Building Bazley's bound for ¹A′, ³A′ and ³A″ in HeH₃³⁺ (right-angled pyramid, R = 1.5 bohr)

Two electrons move in the continuum around fixed nuclei: He, H(2) and H(3) are each a distance R from H(1), in three perpendicular directions, where R = 1.5. In atomic units Ĥ = h₁ + h₂ + 1/r₁₂, with h = −∇²/2 − 1/r_H(1) − 2/r_He − 1/r_H(2) − 1/r_H(3). Energies omit the nuclear repulsion, 2·1/1.5 + 2/1.5 + 1/2.121 + 2·2/2.121 ≈ 5.024. The point group is Cs, with H(1) at (0.10, −0.73, 0), He at (−0.93, 0.36, 0), H(2) at (0.87, 0, 1.06) and H(3) at (0.87, 0, −1.06). In each of the sectors ¹A′ (totally symmetric), ³A′ and ³A″ (transforming like z), the levels are E₀ ≤ E₁ ≤ …, with each multiplet counted once. Which configurations carry the lower bound on E₀?

Bounds are rounded outwards (lower ones down, upper ones up). Gaps and percentages come from the printed numbers.

The states of h below −0.99 are counted by the eigenvalues above 1 of its Birman–Schwinger kernel. Expanding that in 1540 Sturmians, with a bound on the rest, shows that eigenvalue number 14 is at most 0.945, so there are only 13: 9×a′ + 4×a″. Gaussian orbitals |i⟩ approximate those, and 6×a′ + 2×a″ more, marked °, allow for correlation. Bounds on their residuals prove h ≥ Σ eᵢ|i⟩⟨i| − 0.99(1 − P), where P projects on all 21. These are the main ones used below, with their radius about the centre of charge, their mean inverse distance from each kind of centre (which shows where they sit) and their e:

orbital | √⟨r²⟩ | ⟨1/r_H(1)⟩ | ⟨1/r_He⟩ | ⟨1/r_H(2)⟩ | e
1a′ | 1.16 | 0.84 | 1.78 | 0.55 | −3.727
2a′ | 1.40 | 1.02 | 0.94 | 0.77 | −2.759
1a″ | 1.71 | 0.66 | 0.55 | 0.84 | −2.213
3a′ | 1.71 | 0.86 | 0.61 | 0.61 | −2.062
4a′ | 2.4 | 0.57 | 0.57 | 0.45 | −1.579
2a″ | 2.2 | 0.49 | 0.60 | 0.55 | −1.456
5a′ | 2.3 | 0.51 | 0.60 | 0.50 | −1.444
8a′ | 3.1 | 0.42 | 0.45 | 0.37 | −1.195
4a″ | 3.5 | 0.36 | 0.34 | 0.38 | −1.072
10a′° | 2.4 | 0.69 | 0.70 | 0.61 | −0.795
11a′° | 2.3 | 0.62 | 1.25 | 0.51 | −0.650
5a″° | 2.4 | 0.53 | 0.75 | 0.64 | −0.640
14a′° | 2.6 | 0.62 | 1.14 | 0.47 | −0.419

Without repulsion a configuration has its bare energy, the sum of its e. A state with an electron outside P is only known to lie above −3.727 − 0.99 = −4.717, a ceiling on every bound from these orbitals. Bazley's projection restores part of the repulsion: by Cauchy–Schwarz, 1/r₁₂ is at least the operator that is (Q r₁₂ Q)⁻¹ on a set Q of configurations and 0 elsewhere, so that replacement lowers every level. A bound is set either by an eigenvalue of the matrix inside Q or by something left outside. Q starts from the lowest configuration. Each later step adds the lowest one outside if that holds the bound down, and otherwise the one that gains most at that step. The first few give a certificate: with their bare energies D on a diagonal and a rounded matrix M ≥ Q r₁₂ Q, completing squares in D + M⁻¹ − x leaves as many negative ones as there are eigenvalues below x. That is done with the exact M⁻¹ and shown rounded, without terms under 0.0005, and rounding M and x can leave it a little below the table's row for the same configurations. The conclusions use each table's last row, and not these short certificates.

¹A′ has 15·16/2 (a′⊗a′) + 6·7/2 (a″⊗a″) = 141 configurations. From above, 256 correlated Gaussians give −6.4884, which leaves 0.9656 to recover from bare (1a′)².

added to Q | its bare energy | bound set by | E₀ ≥ | recovered
(1a′)² | −3.727 − 3.727 = −7.454 | Q's matrix | −6.630 | 85.3%
1a′ 4a′ | −3.727 − 1.579 = −5.306 | Q's matrix | −6.616 | 86.8%
(2a′)² | −2.759 − 2.759 = −5.518 | Q's matrix | −6.604 | 88.0%
1a′ 10a′° | −3.727 − 0.795 = −4.522 | Q's matrix | −6.597 | 88.8%
1a′ 14a′° | −3.727 − 0.419 = −4.146 | Q's matrix | −6.593 | 89.2%
1a′ 2a′ | −3.727 − 2.759 = −6.486 | Q's matrix | −6.588 | 89.7%
1a′ 11a′° | −3.727 − 0.650 = −4.377 | Q's matrix | −6.584 | 90.1%
all 141 |  | Q's matrix | −6.536 | 95.1%

For the first three, with x = −6.605:

rows of M | rows of M⁻¹, to four decimals | diagonal of D + M⁻¹ − x
1.215  −0.254  −0.227 | 0.8604  0.0867  0.1030 | 0.0114
−0.254  2.345  0.149 | 0.0867  0.4375  −0.0257 | 1.7365
−0.227  0.149  1.771 | 0.1030  −0.0257  0.5800 | 1.6670

The quadratic form is about 1.736(v₂ + 0.050v₁ − 0.015v₃)² + 1.667(v₃ + 0.063v₁)² + 0.0006v₁². Outside Q nothing is below 1a′ 2a′ at −6.486, so E₀ ≥ −6.605, against the table's −6.604.

³A′ has 15·14/2 (a′⊗a′) + 6·5/2 (a″⊗a″) = 120 configurations. From above, 256 correlated Gaussians give −5.9319, which leaves 0.5541 to recover from bare 1a′ 2a′.

added to Q | its bare energy | bound set by | E₀ ≥ | recovered
1a′ 2a′ | −3.727 − 2.759 = −6.486 | Q's matrix | −5.982 | 91.0%
2a′ 4a′ | −2.759 − 1.579 = −4.338 | Q's matrix | −5.974 | 92.4%
2a′ 10a′° | −2.759 − 0.795 = −3.554 | Q's matrix | −5.968 | 93.5%
1a′ 5a′ | −3.727 − 1.444 = −5.171 | Q's matrix | −5.965 | 94.0%
1a′ 4a′ | −3.727 − 1.579 = −5.306 | Q's matrix | −5.962 | 94.6%
1a′ 8a′ | −3.727 − 1.195 = −4.922 | Q's matrix | −5.960 | 94.9%
1a′ 14a′° | −3.727 − 0.419 = −4.146 | Q's matrix | −5.957 | 95.5%
all 120 |  | Q's matrix | −5.942 | 98.2%

For the first three, with x = −5.969:

rows of M | rows of M⁻¹, to four decimals | diagonal of D + M⁻¹ − x
1.983  −0.321  −0.178 | 0.5212  0.0739  0.0548 | 0.0042
−0.321  2.705  −0.593 | 0.0739  0.4005  0.1007 | 2.0315
−0.178  −0.593  2.490 | 0.0548  0.1007  0.4295 | 2.8445

The quadratic form is about 2.845(v₃ + 0.019v₁ + 0.035v₂)² + 2.028(v₂ + 0.035v₁)² + 0.0006v₁². Outside Q nothing is below 1a′ 3a′ at −5.789, so E₀ ≥ −5.969, against the table's −5.968.

³A″ has 15·6 (a′⊗a″) = 90 configurations. From above, 256 correlated Gaussians give −5.4260, which leaves 0.5140 to recover from bare 1a′ 1a″.

added to Q | its bare energy | bound set by | E₀ ≥ | recovered
1a′ 1a″ | −3.727 − 2.213 = −5.940 | Q's matrix | −5.472 | 91.1%
1a′ 4a″ | −3.727 − 1.072 = −4.799 | Q's matrix | −5.465 | 92.4%
1a″ 4a′ | −2.213 − 1.579 = −3.792 | Q's matrix | −5.459 | 93.6%
2a′ 2a″ | −2.759 − 1.456 = −4.215 | Q's matrix | −5.456 | 94.2%
1a″ 10a′° | −2.213 − 0.795 = −3.008 | Q's matrix | −5.453 | 94.7%
2a′ 5a″° | −2.759 − 0.640 = −3.399 | Q's matrix | −5.451 | 95.1%
1a′ 2a″ | −3.727 − 1.456 = −5.183 | Q's matrix | −5.450 | 95.3%
all 90 |  | Q's matrix | −5.442 | 96.9%

For the first three, with x = −5.462:

rows of M | rows of M⁻¹, to four decimals | diagonal of D + M⁻¹ − x
2.14  −0.38  −0.31 | 0.4831  0.0497  0.0484 | 0.0051
−0.38  3.59  0.11 | 0.0497  0.2840  −0.0053 | 0.9470
−0.31  0.11  2.98 | 0.0484  −0.0053  0.3408 | 2.0108

The quadratic form is about 2.011(v₃ + 0.024v₁ − 0.003v₂)² + 0.947(v₂ + 0.053v₁)² + 0.0013v₁². Outside Q nothing is below 1a′ 2a″ at −5.183, so E₀ ≥ −5.462, against the table's −5.459.

Taking out of the full Q every configuration with an orbital of one symmetry lowers the bounds by:

orbitals | ¹A′ | ³A′ | ³A″
a′ | 0.918 (to bare (1a′)²) | 0.544 (to bare 1a′ 2a′) | 0.498 (to bare 1a′ 1a″)
a″ | 0.009 | 0.002 | 0.498 (to bare 1a′ 1a″)

The full bounds took 19 s. In the vector that attains each (uncertified), the slack comes from the projected repulsion and from replacing h by e. Those two parts reach from the unrounded bound up to that vector's own true energy, and so need not add up to the gap to the Gaussians' upper bound. That gap is also given relative to the ionization energy (the ion's ground energy, from a separate trial function, less this level's upper bound: −3.726 + 6.488 = 2.762 for ¹A′, −3.726 + 5.931 = 2.205 for ³A′, −3.726 + 5.426 = 1.700 for ³A″).

sector | leading weights | true − projected repulsion | ⟨h₁ + h₂⟩ − bare | gap
¹A′ | (1a′)² 0.929, 1a′ 2a′ 0.052, (2a′)² 0.0065 | 0.8791 − 0.8246 = 0.0545 | 0.0043 | 0.0476 (1.7%)
³A′ | 1a′ 2a′ 0.989, 1a′ 4a′ 0.0023, 1a′ 5a′ 0.0019 | 0.5360 − 0.5285 = 0.0075 | 0.0027 | 0.0101 (0.46%)
³A″ | 1a′ 1a″ 0.988, 1a′ 2a″ 0.0048, 1a′ 4a″ 0.0035 | 0.5010 − 0.4845 = 0.0165 | 0.0028 | 0.0160 (0.94%)